7 repelling beads joined by 10 springs

Classical beads a to g move in three dimensions. Each of the springs ab, ad, bc, be, cd, ce, cf, cg, de, fg has the energy r²/2, and each of the 21 pairs of beads adds 1/r³, r being their distance. Springs can cross. Enclose the lowest energy E₀.

Bounds are rounded outwards (lower ones down, upper ones up), the best c down, and energies in other dimensions up. Unless stated otherwise, gaps come from the printed bounds.

For any w > 0, 1/r³ ≥ m(w) − wr²/2 with m = (5/2)(w/3)^(3/5), and equality at w = 3/r⁵. Giving each pair a weight w leaves Σ m(w) plus a quadratic form in the positions, with the matrix Ω = L − L(w), where L is the springs' graph Laplacian and L(w) that of the weights. So Ω ⪰ 0 proves E₀ ≥ Σ m(w).

Equal weights. The degrees are 2, 3, 5, 3, 3, 2, 2, and det(λ − L) = λ(λ − 3)²(λ⁴ − 14λ³ + 65λ² − 112λ + 56). Its lowest nonzero root, 0.8395, must cover the eigenvalue 7w of L(w), so w = 0.1199 (rounded down) and E₀ ≥ 7.60.

Paths. There are 10, 9, 2 pairs at graph distances D = 1, 2, 3. Try w = c/D⁵. By Cauchy–Schwarz a pair's r² is at most D times the sum of r² along a shortest path, so it loads each spring there by c/D⁴, shared equally among such paths. The loads, divided by c, are
cf cg: 1 + 3/16 + 1/81 = 1.1998
bc cd: 1 + (17/6)/16 + 1/81 = 1.1894
ce: 1 + 2/16 = 1.125
ab ad: 1 + (4/3)/16 + 1/81 = 1.0957
be de: 1 + (5/6)/16 = 1.0521
fg: 1
Loads up to 1 keep Ω ⪰ 0, so c ≈ 0.833. The unrounded c gives m ≈ 1.1593, 0.1449, 0.0429 and E₀ ≥ 12.98. Testing Ω directly allows c = 0.8553, for 13.18.

Free weights. E is convex in the Gram matrix of the beads, so its minimum in 6 dimensions is easy to find, and its unrounded distances give the best w, here rounded down.
pairs | D | r | w | m | r in 3D
ab ad | 1 | 1.309 | 0.78 | 1.1141 | 1.31
bc cd | 1 | 1.336 | 0.703 | 1.0467 | 1.34
be de | 1 | 1.275 | 0.889 | 1.2051 | 1.27
ce | 1 | 1.266 | 0.921 | 1.2309 | 1.27
cf cg | 1 | 1.313 | 0.768 | 1.1038 | 1.32
fg | 1 | 1.232 | 1.05 | 1.3316 | 1.23
ac | 2 | 2.009 | 0.0917 | 0.3084 | 2.01
ae | 2 | 1.886 | 0.125 | 0.3714 | 1.88
bd | 2 | 1.610 | 0.277 | 0.5986 | 1.61
bf bg df dg | 2 | 2.432 | 0.0352 | 0.1736 | 2.37–2.50
ef eg | 2 | 2.391 | 0.0383 | 0.1826 | 2.21–2.58
af ag | 3 | 3.127 | 0.01 | 0.0816 | 2.92–3.33
Ω has the diagonal 0.203, 0.281, 1.045, 0.281, 0.099, 0.063, 0.063, and exact elimination finds only the positive pivots 0.203, 0.04, 0.08, 0.004, 0.001, 0.007. So E₀ ≥ 14.003. Weights of 14 digits (<0.01 s) give 14.017, and with the best of 150 descents in 3D,
14.017 ≤ E₀ ≤ 14.028.

Relative to the upper bound, the gap is 46% with equal weights, 7.5% with paths, 6.0% with the best c and 0.078% with free weights. The relaxed optimum spans 4 dimensions (numerically), with Σx² = 8.23, 1.38, 1.30, 0.759 along its principal axes. The trial has Σx² = 8.31, 2.09, 1.30. Of the gap, from unrounded values, 0.3% is the quadratic form Ω, and the tangents lose 99.7%, led by the rows of ef (62.7%), af (20.0%) and bf (15.5%). The best energies found in 1D (21.874) and in 2D (14.817) obey the same bound.